Two fermions and an impurity in a one-dimensional trap

Two identical fermions A of mass 1 and an atom B of mass 3 move on a continuous line, each in a harmonic trap with ħ = ω = 1. Pairs repel by gδ(x − x′), with g(AB) = 10. E is the lowest level of even parity of the internal motion, without the centre of mass's ½.

Bounds are rounded outwards (lower ones down, upper ones up). Gaps come from the printed numbers.

In mass-scaled coordinates this is a plane oscillator, where a pair of reduced mass μ makes a δ line of strength γ = g√μ: 10√(3/4) = 8.6603 for AB. Each ordering fills a wedge of angle φ, with cos²φ = (1/2) × (3/4)/1² = 3/8 (52.24°) for AAB and cos²φ = (3/4) × (3/4)/3² = 1/16 (75.52°) for ABA. Free levels are 3, 5, 5, 7, 7, 7, 9, 9, …, and hard cores on all three pairs give 1 + 180°/52.24° in AAB, so 3 ≤ E ≤ 4.446.

In the free state with (1, 1) quanta along and across AA, √π V = 2 × 8.6603 × 45/64 ≈ 12.179, so first order estimates 3 + 12.179/√π = 9.871, beyond even the hard-core value.

Weinstein weakens each line by letting it act on only n Hermite modes. With G their free resolvent, each negative eigenvalue of 1/γ + G(ε) is a level lifted above ε. Take ε = 3.52 and the mode exp(−x²/2), which leaves 3.02 for the motion across. On one line G = Γ(−1.26)/2Γ(−0.76) = −0.37964. Between lines √π G = Σⱼ C(2j, j) 4⁻ʲ cos²ʲφ/(2j + 1 − ε):
AB and the other AB: −1/2.52 − (1/32)/0.52 + (3/2048)/1.48 + 7.63×10⁻⁵/3.48 + 4.17×10⁻⁶/5.48 + …, so the whole series gives G = −0.25722.
On the normalized difference of the AB modes, 1/γ + G = 0.11547 − 0.37964 + 0.25722 ≈ −0.0070. Of one free level under 3.52, none can stay, so E ≥ 3.52. At 3.57, 0.044 lifts zero of one, too few.

Rayleigh–Ritz with polynomials in each wedge's polar coordinates gives upper bounds. Gaps are relative to the shift from 3, about 1.31.
n | trial functions | lower | upper | gap | time
1 | hard cores | 3.52 | 4.45 | 71% | 20 ms
2 | hard cores | 4.29 | 4.45 | 12% | 30 ms
4 | 36 | 4.30508 | 4.30523 | 0.011% | 30 ms
8 | 78 | 4.3051819 | 4.3051867 | 0.00037% | 40 ms
16 | 170 | 4.30518608 | 4.30518639 | 2.4×10⁻⁵% | 50 ms
So 4.30518608 ≤ E ≤ 4.30518639.

The same methods enclose the other low levels of this symmetry.
level | free | bounds (lower at n = 8) | all cores hard
second | 5 | [5.577188, 5.577189] | 1 + 360°/75.52° ≈ 5.767 in ABA
third | 5 | [6.282161, 6.282189] | 3 + 180°/52.24° ≈ 6.446 in AAB
fourth | 7 | [7.550376, 7.550382] | 3 + 360°/75.52° ≈ 7.767 in ABA
fifth | 7 | [7.731508, 7.731509] | 1 + 360°/52.24° ≈ 7.891 in AAB
sixth | 7 | [8.26186, 8.26198] | 5 + 180°/52.24° ≈ 8.446 in AAB

Scaling all couplings:
g(AB) | lower at n = 16 | upper
1 | 3.5246953 | 3.5246955
5 | 4.1613758 | 4.1613761
20 | 4.3770478 | 4.3770482
100 | 4.4323501 | 4.4323505